Handy–Bessis bounds for the asymmetric double well 0.25x⁸ + 0.25x⁶ − 5x⁵ − 0.5x²

A particle on the whole line has H = ½p² + V, with V = 0.25x⁸ + 0.25x⁶ − 5x⁵ − 0.5x² and ħ = m = 1. V has a local minimum of −94.7 at x ≈ 2.22; a local minimum of −0.0347 at x ≈ −0.339; a local maximum of 0 at x = 0. Bound the lowest level, E₀.

Bounds, including derived ones, are rounded outwards (lower ones down, upper ones up). Widths come from the printed numbers.

The lowest state has no node, so μₜ = ∫xᵗψ dx are the moments of a positive measure. For a test function h, (H − E)h = R with
  R = −0.5h″ + (0.25x⁸ + 0.25x⁶ − 5x⁵ − 0.5x² − E)h.
At E = E₀, ∫Rψ dx = 0. Taking h = xᵗ gives
  0.25μₜ₊₈ + 0.25μₜ₊₆ − 5μₜ₊₅ − 0.5μₜ₊₂ − Eμₜ − 0.5t(t − 1)μₜ₋₂ = 0
With μ₀ = 1, in terms of E, μ₁, μ₂, μ₃, μ₄, μ₅, μ₆ and μ₇,
  μ₈ = 4E + 2μ₂ + 20μ₅ − μ₆
  μ₉ = 4Eμ₁ + 2μ₃ + 20μ₆ − μ₇
  μ₁₀ = 4 − 4E − 2μ₂ + 4Eμ₂ + 2μ₄ − 20μ₅ + μ₆ + 20μ₇
  μ₁₁ = 80E + 12μ₁ − 4Eμ₁ + 40μ₂ − 2μ₃ + 4Eμ₃ + 402μ₅ − 40μ₆ + μ₇

Their Hankel matrix must be positive. For instance,
  μ₆μ₈ − μ₇² = 4Eμ₆ + 2μ₂μ₆ + 20μ₅μ₆ − μ₆² − μ₇² ≥ 0
Where that fails, some h has R > 0, which the integral above forbids at E₀. At E = −90,
  h = x⁴ − 9x³ + 30x² − 43.9x + 23.85
  h″ = 12x² − 54x + 60
  R = 0.25x¹² − 2.25x¹¹ + 7.75x¹⁰ − 18.225x⁹ + 58.4625x⁸ − 160.975x⁷ + 224.9625x⁶ − 114.75x⁵ + 75x⁴ − 788.05x³ + 2682.075x² − 3924x + 2116.5
R is positive, with minimum 0.069 at x ≈ 2.21. As h > 0 too, the local energy E + R/h exceeds E, and E₀ > −90 (Barta).
At E = −77,
  h = x⁸ − 14x⁷ + 83.6x⁶ − 278x⁵ + 564.3x⁴ − 721.55x³ + 578.2x² − 275.116x + 62.611
  h″ = 56x⁶ − 588x⁵ + 2508x⁴ − 5560x³ + 6771.6x² − 4329.3x + 1156.4
  R = 0.25x¹⁶ − 3.5x¹⁵ + 21.15x¹⁴ − 78x¹³ + 231.975x¹² − 667.8875x¹¹ + 1675.125x¹⁰ − 3063.6665x⁹ + 3803.15275x⁸ − 3898.779x⁷ + 7518.28275x⁶ − 21064.28x⁵ + 41908x⁴ − 52641.792x³ + 41104.2945x² − 19019.282x + 4242.847
R is positive, with minimum 0.0046 at x ≈ 2.38. Here h changes sign at x ≈ 1.81 and 2.54. Kept only where h < 0, so that hR < 0, the test function is a trial state of energy below E, so E₀ < −77.
The table has the best bounds found as more moments are used, each with an exactly checked h. Diagonalization guides the search for E. The interval's width is relative to the first excitation energy, E₁ − E₀ ≈ 24.6.

moments up to | matrix size | E₀ | width | seconds
x⁸ | 5 | ≥ −95 | — | 0.02
x¹⁰ | 6 | ≥ −95 | — | 0.03
x¹² | 7 | ≥ −87 | — | 0.03
x¹⁴ | 8 | [−85.8, −71] | 0.60 | 0.04
x¹⁶ | 9 | [−83.9, −78.2] | 0.23 | 0.05
x²⁰ | 11 | [−82.2, −80.94] | 0.051 | 0.08
x²⁴ | 13 | [−81.45, −81.16] | 0.012 | 0.1
x²⁸ | 15 | [−81.386, −81.318] | 0.0028 | 0.2
x³² | 17 | [−81.361, −81.343] | 7.3×10⁻⁴ | 0.2
x⁴⁰ | 21 | [−81.3516, −81.35042] | 4.8×10⁻⁵ | 0.6

Any positive factor may multiply both the measure and the test function, which changes the recursion. With moments up to x²⁰, and factors scaled to the diagonalized state's size:

factor | E₀ | width
exp(−0.02x²) | [−82.1, −80.92] | 0.048
exp(−0.05x²) | [−82.1, −80.88] | 0.050
exp(−0.14x²) | [−82.1, −80.7] | 0.057
exp(−0.002x⁴) | [−82.1, −80.93] | 0.048
exp(−0.006x⁴) | [−82.1, −80.91] | 0.048
exp(−0.014x⁴) | [−82.0, −80.86] | 0.046

With the factor exp(−0.014x⁴),
  R = −0.5h″ + 0.056x³h′ + (0.25x⁸ + 0.248432x⁶ − 5x⁵ − 0.416x² − E)h
  0.25μₜ₊₈ + 0.248432μₜ₊₆ − 5μₜ₊₅ + 0.008(7t − 52)μₜ₊₂ − Eμₜ − 0.5t(t − 1)μₜ₋₂ = 0
At E = −86,
  h = x⁶ − 10x⁵ + 40x⁴ − 81.6x³ + 89.6x² − 51x + 12.465
  h′ = 6x⁵ − 50x⁴ + 160x³ − 244.8x² + 179.2x − 51
  h″ = 30x⁴ − 200x³ + 480x² − 489.6x + 179.2
  R = 0.25x¹⁴ − 2.5x¹³ + 10.248432x¹² − 27.88432x¹¹ + 82.33728x¹⁰ − 233.0220512x⁹ + 433.2957572x⁸ − 459.310032x⁷ + 336.41670488x⁶ − 902.0882x⁵ + 3397.7616x⁴ − 6899.24x³ + 7460.41456x² − 4141.2x + 982.39
R is positive, with minimum 0.016 at x ≈ 2.21. Also h > 0, so E₀ > −86.
At E = −78,
  h = x⁸ − 15x⁷ + 97x⁶ − 353x⁵ + 790.4x⁴ − 1114.92x³ + 967.92x² − 473.48x + 100.234
  h′ = 8x⁷ − 105x⁶ + 582x⁵ − 1765x⁴ + 3161.6x³ − 3344.76x² + 1935.84x − 473.48
  h″ = 56x⁶ − 630x⁵ + 2910x⁴ − 7060x³ + 9484.8x² − 6689.52x + 1935.84
  R = 0.25x¹⁶ − 3.75x¹⁵ + 24.498432x¹⁴ − 96.97648x¹³ + 296.697904x¹² − 851.426496x¹¹ + 2203.3726528x¹⁰ − 4346.99180544x⁹ + 5910.36080144x⁸ − 6079.21958336x⁷ + 9778.544533088x⁶ − 27443.66984x⁵ + 59901.95232x⁴ − 83263.3072x³ + 70713.662656x² − 33586.68x + 6850.332
R is positive, with minimum 0.0017 at x ≈ 2.05. Here h changes sign at x ≈ 1.83 and 2.53, so E₀ < −78.

moments up to | E₀ with this factor | width | seconds
x⁸ | ≥ −95 | — | 0.02
x¹⁰ | [−95, 68] | 6.6 | 0.04
x¹² | [−88, −2] | 3.5 | 0.05
x¹⁴ | [−85.0, −69] | 0.65 | 0.06
x¹⁶ | [−84.0, −79.3] | 0.19 | 0.06
x²⁰ | [−82.0, −80.86] | 0.046 | 0.08
x²⁴ | [−81.43, −81.17] | 0.011 | 0.1
x²⁸ | [−81.389, −81.332] | 0.0023 | 0.2
x³² | [−81.357, −81.342] | 6.1×10⁻⁴ | 0.3
x⁴⁰ | [−81.3513, −81.35038] | 3.7×10⁻⁵ | 0.6

Together, these bounds put E₀ in [−81.3513, −81.35042]. E₀ is concave in the coefficient of x⁵ in V, with slope ⟨x⁵⟩. The same method gives E₀ ≥ −83.38587 at −5.04 and E₀ ≥ −79.34772 at −4.96. The chords to E₀ ≤ −81.35042 at −5 put ⟨x⁵⟩ in [50.06, 50.89], and diagonalization gives 50.48.

Let E* be the lowest level for V = 0.25x⁸ + 0.25x⁶ − 2.5x⁵ − 0.5x². With test functions exp(−0.014x⁴) h,
  R = −0.5h″ + 0.056x³h′ + (0.25x⁸ + 0.248432x⁶ − 2.5x⁵ − 0.416x² − E)h
  0.25μₜ₊₈ + 0.248432μₜ₊₆ − 2.5μₜ₊₅ + 0.008(7t − 52)μₜ₊₂ − Eμₜ − 0.5t(t − 1)μₜ₋₂ = 0
  μ₈ = (62500E + 26000μ₂ + 156250μ₅ − 15527μ₆)/15625
  μ₉ = (62500Eμ₁ + 22500μ₃ + 156250μ₆ − 15527μ₇)/15625
At E = −11,
  h = x⁴ − 7x³ + 17.6x² − 18.9x + 7.62
  h′ = 4x³ − 21x² + 35.2x − 18.9
  h″ = 12x² − 42x + 35.2
  R = 0.25x¹² − 1.75x¹¹ + 4.648432x¹⁰ − 8.964024x⁹ + 23.7774032x⁸ − 48.6953648x⁷ + 48.95105184x⁶ − 17.314x⁵ + 5.6496x⁴ − 70.196x³ + 184.43008x² − 186.9x + 66.22
R is positive, with minimum 0.017 at x ≈ 1.71. Also h > 0, so E* > −11.
At E = 20,
  h = x⁴ + 20x³ + 130x² − 170x − 450
  h′ = 4x³ + 60x² + 260x − 170
  h″ = 12x² + 120x + 260
  R = 0.25x¹² + 5x¹¹ + 32.748432x¹⁰ − 40.03136x⁹ − 130.20384x⁸ − 367.23344x⁷ + 313.0136x⁶ + 1120.04x⁵ − 59.52x⁴ − 338.8x³ − 2418.8x² + 3340x + 8870
R is positive, with minimum 12 at x ≈ −1.42. Here h changes sign at x ≈ −1.42 and 2.14, so E* < 20.
Moments up to x⁴⁰ put E* in [−7.6224, −7.62160], and E* − E₀ in [73.72802, 73.72970].